11 to 67 fermions held together by springs and Coulomb repulsion

N identical fermions move in the three-dimensional continuum at zero total momentum, with H = Σpᵢ²/2m + Σv(rᵢⱼ) over all pairs and v(r) = r² + 3/r. Units are ħ = m = 1. They have four spin states. Bound the bottom E of the spectrum when these hold 3 + 3 + 3 + 2, 5 + 5 + 5 + 4, 7 + 7 + 7 + 7 or 17 + 17 + 17 + 16 particles.

Bounds are rounded outwards (lower ones down, upper ones up). Gaps come from the printed numbers.

Pairs. At zero total momentum H is the sum over pairs of ap² + v with a = 2/N (Hall–Post), so an even pair is above that operator's lowest even level, and an odd pair above its lowest odd one. Even pairs outnumber odd ones by at most Σ(column − row) over the Young diagram whose columns are the spin populations.
Stars. H is also half the sum, over each choice of a central particle, of the others moving independently around it in ap² + v with a = 1/(N − 1) (Lévy-Leblond). They must fill its levels by Pauli's rule. Let Fₙ be the sum of the lowest n states; labels such as 1p count the levels within a partial wave. A spin state with n particles then contributes [(N − n)Fₙ + nFₙ₋₁]/2.
Upper bounds come from determinants of oscillator orbitals, the lowest being exp(−r²/2s), filled in the order x, y, z, xx, xy, xz, yy, …. With Q quanta, their internal kinetic energy is (Q + (3/2)(N − 1))/2s, and their potential energy is a sum of Talmi integrals Iₖ, the means of v in the densities r²ᵏ exp(−r²/2s). As v is convex in r², any tangent α + λr² lies below it, and that solvable problem bounds E from the same side (envelope theory).

N = 3 + 3 + 3 + 2. At a = 2/11 the even and odd levels are at least 4.699 and 4.979. The diagram gives 5, so at least 25 of the 55 pairs are odd, and E ≥ 30 × 4.699 + 25 × 4.979 ≥ 265.4. At a = 1/10 the lowest states are at or above 4.494 (1s) and 4.651 (1p ×3), so E ≥ 12 F₃ + 9 F₂ + F₁ = 12 × 13.796 + 9 × 9.145 + 1 × 4.494 ≥ 252.3. The determinant has Q = 7 and ⟨H⟩ = 11/s + (51/2)I₀ + (41/2)I₁ + 9I₂. At s = 0.434, I₀, I₁, … ≈ 4.9354, 4.5923, 4.9758, so ⟨H⟩ ≈ 25.35 + 264.78 and E ≤ 290.2. The tangent at r = 1.3 has α ≈ 3.462 and λ ≈ 0.3173, so E ≥ 55α + 22√(22λ) ≥ 248.5.

N = 5 + 5 + 5 + 4. At a = 2/19 the even and odd levels are at least 4.509 and 4.674. The diagram gives −9, so at least 90 of the 171 pairs are odd, and E ≥ 81 × 4.509 + 90 × 4.674 ≥ 785.8. At a = 1/18 the lowest states are at or above 4.348 (1s), 4.435 (1p ×3) and 4.598 (1d ×5), so E ≥ 21 F₅ + 15 F₄ + 2 F₃ = 21 × 22.251 + 15 × 17.653 + 2 × 13.218 ≥ 758.5. The determinant has Q = 18 and ⟨H⟩ = 22.5/s + (3783/64)I₀ + (591/8)I₁ + (699/32)I₂ + (45/4)I₃ + (315/64)I₄. At s = 0.366, I₀, I₁, … ≈ 5.0546, 4.4677, 4.6722, 5.1027, 5.6338, so ⟨H⟩ ≈ 61.5 + 816.0 and E ≤ 877.5. The tangent at r = 1.26 has α ≈ 3.5714 and λ ≈ 0.25014, so E ≥ 171α + 45√(38λ) ≥ 749.4.

N = 7 + 7 + 7 + 7. At a = 1/14 the even and odd levels are at least 4.405 and 4.517. The diagram gives −42, so at least 210 of the 378 pairs are odd, and E ≥ 168 × 4.405 + 210 × 4.517 ≥ 1688. At a = 1/27 the lowest states are at or above 4.270 (1s), 4.328 (1p ×3) and 4.439 (1d ×5), so E ≥ 42 F₇ + 14 F₆ = 42 × 30.571 + 14 × 26.132 ≥ 1649. The determinant has Q = 36 and ⟨H⟩ = 38.25/s + (3387/32)I₀ + (1207/8)I₁ + (653/16)I₂ + (403/8)I₃ + (963/32)I₄. At s = 0.317, I₀, I₁, … ≈ 5.202, 4.419, 4.486, 4.796, 5.215, so ⟨H⟩ ≈ 121 + 1799 and E ≤ 1920. The tangent at r = 1.25 has α ≈ 3.600 and λ ≈ 0.2320, so E ≥ 378α + 76.5√(56λ) ≥ 1636.

N = 17 + 17 + 17 + 16. At a = 2/67 the even and odd levels are at least 4.234 and 4.281. The diagram gives −429, so at least 1320 of the 2211 pairs are odd, and E ≥ 891 × 4.234 + 1320 × 4.281 ≥ 9423. At a = 1/66 the lowest states are at or above 4.146 (1s), 4.170 (1p ×3), 4.216 (1d ×5), 4.284 (1f ×7) and 4.370 (1g ×9), so E ≥ 75 F₁₇ + 51 F₁₆ + 8 F₁₅ = 75 × 72.094 + 51 × 67.724 + 8 × 63.440 ≥ 9368. The determinant has Q = 141 and ⟨H⟩ = 120/s + ⟨V⟩. At s = 0.238, ⟨H⟩ ≈ 504.2 + 10472.3 and E ≤ 10977. The tangent at r = 1.22 has α ≈ 3.689 and λ ≈ 0.1739, so E ≥ 2211α + 240√(134λ) ≥ 9314.

Summary. The first bound puts every pair in the even level. The gap is between the best lower bound and the upper one, relative to the trial state's kinetic energy.
N | no Pauli rule | parity | stars | envelope | upper bound | gap
3 + 3 + 3 + 2 | 258.4 | 265.4 | 252.3 | 248.5 | 290.2 | 98% (parity)
5 + 5 + 5 + 4 | 771.0 | 785.8 | 758.5 | 749.4 | 877.5 | 149% (parity)
7 + 7 + 7 + 7 | 1665 | 1688 | 1649 | 1636 | 1920 | 192% (parity)
17 + 17 + 17 + 16 | 9361 | 9423 | 9368 | 9314 | 10977 | 308% (parity)